Three proposed lower bounds for Li₂⁵⁺ at R = 0.2

In atomic units and in the continuum, h = −∇²/2 − 3/r₁ − 3/r₂, with the centres fixed 0.2 apart. E is its lowest level.
Test these claims.
(a) Give the centres 3/4 and 1/4 of the kinetic energy: E ≥ −(9/2)/(3/4) − (9/2)/(1/4).
(b) The first atom has at least −9/2, and by Newton's theorem its cloud feels at most 3/0.2 from the other centre, so E ≥ −9/2 − 3/0.2.
(c) Each centre binds the electron by at most its own 1s energy, so E ≥ −9/2 − 9/2.

Final and intermediate bounds are rounded outwards (lower ones down, upper ones up), with their coefficients and those of P rounded in the safe direction. Gaps come from the printed bounds.

1. A bound that holds. Put ξ = (r₁ + r₂)/0.2, η = (r₂ − r₁)/0.2, x = η² and ψ = (ξ + c)^σ·e^(−pξ)P(x), with σ = 1.2/(2p) − 1. Then hψ/ψ + 2p²/0.2² = (GP/P − f)/(2r₁r₂), where y = 1/(ξ + c),
f = σ[2pc + σ + 1 − 2(p(c² − 1) + cσ)y + (σ − 1)(c² − 1)y²] and GP = (1 − x)(p²P − 2P′ − 4xP″) + 4xP′.
By Barta's inequality, P > 0 and GP ≥ P·max f prove that h is at least −2p²/R², with R the distance between the centres. P comes from the power series, and a polynomial is nonnegative on [0, 1] if its coefficients' running sums are.
At p = 0.55, σ = 1.2/1.1 − 1 ≈ 0.090909, and c = 0.94 gives f ≤ 0.1932 − 0.0038y + 0.0097y² ≤ 0.1939 for 0 < y ≤ 1/1.94.
P = 1 + 0.054x has GP − 0.1939P = 0.0006 + 0.0273644x − 0.016335x², with running sums 0.0006, 0.0279644, 0.0116294.
So E ≥ −2·0.55²/0.2² = −15.125.

2. A trial state. Take e^(−0.52ξ)Y with Y = 1 + 0.05η². The volume element is (ξ² − η²)dξ dη. So for charges Z₁ and Z₂ and a decay rate w in ξ, ⟨h⟩ = 2⟨w²(ξ² − 1) + (1 − η²)Y′²/Y² − R(Z₁ + Z₂)ξ − R(Z₁ − Z₂)η⟩/(R²⟨ξ² − η²⟩), with separate averages over ξ and η. The weight e^(−1.04ξ) on ξ > 1 gives ⟨ξ⟩ = 51/26 and ⟨ξ²⟩ = 1613/338. Also
Y² = 1 + 0.1η² + 0.0025η⁴ and (1 − η²)Y′² = 0.01η² − 0.01η⁴.
The weight Y² has mean 6203/6000 on |η| < 1, and gives ⟨η²⟩ = 14855/43421 and ⟨(1 − η²)Y′²/Y²⟩ = 8/6203. So
⟨h⟩ ≈ 2(0.52²·3.77219 + 0.00128970 − 1.2·1.96154)/(0.2²(4.77219 − 0.342116)), and ⟨h⟩ ≤ −15.039.

3. The claims.
(a) comes to −24, and is sound. The best share for the first is 1/2, which gives −18.
(b) comes to −19.5. That's true, as E ≥ −15.125, but the argument fails. Newton's theorem needs a spherical cloud, and the electron can move towards the other centre.
(c) comes to −9, and is false: the trial state lies at least 6.039 below it. Each 1s energy uses the whole kinetic energy, and h has it only once.

Result: −15.125 ≤ E ≤ −15.039. Relative to the trial state's total binding, 15.039, the gaps are 0.57% (local energy) and 59.6% (claim (a)).